Frustrated array of π junctions on the zigzag chain: moment bootstrap

On the infinite zigzag chain (short bonds join i to i + 1, and long bonds i to i + 2), each site has a phase θ and an integer charge n = −i∂/∂θ. A site has 2 short bonds and 2 long bonds. With θ_ij = θ_i − θ_j,
H = ½ Σ n_i² + (2/3) Σ_short cos θ_ij + (1/6) Σ_long cos θ_ij.
Bound the ground-state energy per site, e.

Bounds and proved ranges are rounded outwards (lower ends down, upper ends up). Gaps come from the rounded bounds.

A first lower bound is an uncertainty relation. Let C + iS = −(2/3) Σ_short exp i(θ − θ_j) − (1/6) Σ_long exp i(θ − θ_j) around a site, so that C² + S² ≤ 25/9. For A = n − i(1/2)S, A†A ≥ 0 reads n² ≥ ½C − ¼S². A site's energy is at least ½n² − ½C ≥ (1/8)C² − ¼C − 25/72, so e ≥ −17/36.

Trial states give the upper bounds −0.07471 from a mean-field product with |⟨exp iθ⟩| = 0.68; −0.12664 from a product of clusters of 4 sites; −0.12010, −0.15486, −0.15582 and −0.15584 from matrix-product states of bond dimension 2, 4, 8 and 12.

The bootstrap works with the moments of a large periodic lattice's ground state, which stays a ground state when averaged over the space group, complex conjugation, the global phase and (θ, n) → (−θ, −n). Let 1 be a neighbour of site 0 across a short bond and 2 be a neighbour across a long bond, with a prime for another such neighbour, and average over the choices. Products are Weyl-ordered. Then
e = ½⟨n²⟩ + (2/3)⟨cos(θ₀ − θ₁)⟩ + (1/6)⟨cos(θ₀ − θ₂)⟩.
Minimizing this under constraints that the ground state obeys gives a lower bound. For any operators O, the matrix ⟨O†O′⟩ is positive (positivity), and ⟨[H, O]⟩ = 0 (stationarity). As no O can lower the energy, the matrix G(O, O′) = ½⟨O†[H, O′] + O′†[H, O]⟩ is positive too (stability). For example,
⟨[H, n₀ exp i(θ₀ − θ₁)]⟩ = 1/3 + (1/3)⟨cos(θ₁ − θ₁′)⟩ + (1/6)⟨cos(θ₁ − θ₂)⟩ − ⟨n₀n₁ cos(θ₀ − θ₁)⟩ + ⟨n₀² cos(θ₀ − θ₁)⟩ − (1/3)⟨cos(2θ₀ − 2θ₁)⟩ − (1/3)⟨cos(2θ₀ − θ₁ − θ₁′)⟩ − (1/6)⟨cos(2θ₀ − θ₁ − θ₂)⟩ = 0
⟨[H, n₀ exp i(θ₀ − θ₂)]⟩ = 1/12 + (2/3)⟨cos(θ₁ − θ₂)⟩ + (1/12)⟨cos(θ₂ − θ₂′)⟩ − ⟨n₀n₂ cos(θ₀ − θ₂)⟩ + ⟨n₀² cos(θ₀ − θ₂)⟩ − (1/12)⟨cos(2θ₀ − 2θ₂)⟩ − (2/3)⟨cos(2θ₀ − θ₁ − θ₂)⟩ − (1/12)⟨cos(2θ₀ − θ₂ − θ₂′)⟩ = 0
G(n, n) = −(2/3)⟨cos(θ₀ − θ₁)⟩ − (1/6)⟨cos(θ₀ − θ₂)⟩
G(exp(iθ), exp(iθ)) = 1/2
G(n exp(iθ), n exp(iθ)) = 1/8 + (3/2)⟨n²⟩ − (2/3)⟨cos(θ₀ − θ₁)⟩ − (1/6)⟨cos(θ₀ − θ₂)⟩
G(exp(iθ), n exp(iθ)) = 1/4 + ⟨n²⟩

The first rung is positivity for the operators 1, n₀, and n_j and exp ±iθ_0j for the 4 neighbours j of site 0. Later rungs add stationarity and stability, which grow with the moments in use, and these groups of operators (not counting any that the first rung has):
phases (29 operators): exp iθ within seven steps
far (42 operators): n and exp iθ_ij on bonds with an end within two steps
two-step (20 operators): exp iθ_ik for two-step paths ijk that contain site 0
doubles (44 operators): exp 2iθ_ij on bonds at site 0, and exp ±i(θ_ji + θ_jk) for paths ijk that contain site 0
kicks (26 operators): exp iθ_i times 1, n_i, n_j or exp iθ_ij on the same bonds
currents (16 operators): n_i exp ±iθ_ij there
Each dual certificate is checked in interval arithmetic. Its residual is controlled by a priori bounds from ⟨n²⟩ ≤ 1.7, which holds because e is at most the energy of n = 0.

Each row keeps the earlier constraints. Where there was a choice, the first column shows the gap that each candidate would leave, and the best was taken. Gaps to −0.15584 are relative to the best trial state's gain over the state n = 0, which is 0.15584.
gap if added | added | moments | largest matrix | e ≥ | gap | seconds (other candidates excluded)
– | first rung | 15 | 14 | −0.21670 | 39% | 0.02
phases 39%, far 38%, two-step 36%, doubles 13%, kicks 18%, currents 18%, stationarity 39%, stability 39% | doubles | 166 | 58 | −0.17618 | 13% | 0.08
phases 13%, far 11%, two-step 10%, kicks 13%, currents 5.5%, stationarity 13%, stability 13% | currents | 206 | 74 | −0.16436 | 5.5% | 0.1
phases 5.5%, far 4.2%, two-step 4.0%, kicks 5.5%, stationarity 4.9%, stability 5.2% | two-step | 289 | 94 | −0.16210 | 4.0% | 0.3
phases 4.0%, far 3.7%, kicks 4.0%, stationarity 3.8%, stability 2.5% | stability | 545 | 94 | −0.15980 | 2.5% | 1
phases 2.5%, far 2.2%, kicks 2.5%, stationarity 2.0% | stationarity | 545 | 94 | −0.15891 | 2.0% | 1
phases 2.0%, far 1.6%, kicks 2.0% | far | 859 | 130 | −0.15841 | 1.6% | 3
phases 1.6%, kicks 1.6% | phases | 879 | 130 | −0.15841 | 1.6% | 3
– | kicks | 1149 | 130 | −0.15839 | 1.6% | 5
The last rung has 129 stationarity equations. Its gap is 5.0% without doubles, 3.4% without stability, 3.2% without currents, 2.2% without stationarity, 1.9% without far, 1.9% without two-step and still 1.6% without kicks or without phases.

Some optimal moments of the first and last rungs follow. They are uncertified, and quantities at an optimum use their unrounded values. Extremizing a moment on the last rung, with the energy held below the best trial state's, proves a range for it. A dash marks a first-rung moment that isn't in e, or a range that wasn't calculated.
moment | first rung | last rung | proved range
⟨n²⟩ | 0.162 | 0.214 | 0.181 to 0.256
⟨cos(θ₀ − θ₁)⟩ | −0.40 | −0.43 | −0.50 to −0.38
⟨cos(θ₀ − θ₂)⟩ | −0.19 | 0.13 | 0.02 to 0.30
⟨n₀n₁⟩ | – | −0.104 | –
⟨cos(2θ₀ − 2θ₁)⟩ | – | 0.065 | –
At the last optimum, G(exp(iθ), n exp(iθ))² ≤ G(exp(iθ), exp(iθ)) G(n exp(iθ), n exp(iθ)) reads 0.464² ≤ 0.500 × 0.710. In all, −0.15839 ≤ e ≤ −0.15584. Fitted to the last rung's moments, the operator A ≈ n₀ + 0.52i Σ_short sin θ_0j + 0.025i Σ_long sin θ_0j + 0.072i Σ_short sin 2θ_0j + 0.022i Σ_long sin 2θ_0j has ⟨A†A⟩ = 0.0024 before rounding, against 0.21 for its first term alone, so its square is a nearly tight constraint.

With doubles, currents, two-step, stability and stationarity added, at other Josephson couplings:
factor | e ≥ | trial state's e | ⟨n²⟩
1/4 | −0.01326 | −0.01314 | 0.0226 to 0.0257
1/2 | −0.04801 | −0.04716 | 0.068 to 0.092
2 | −0.4721 | −0.4630 | 0.40 to 0.52
4 | −1.226 | −1.213 | 0.696 to 0.776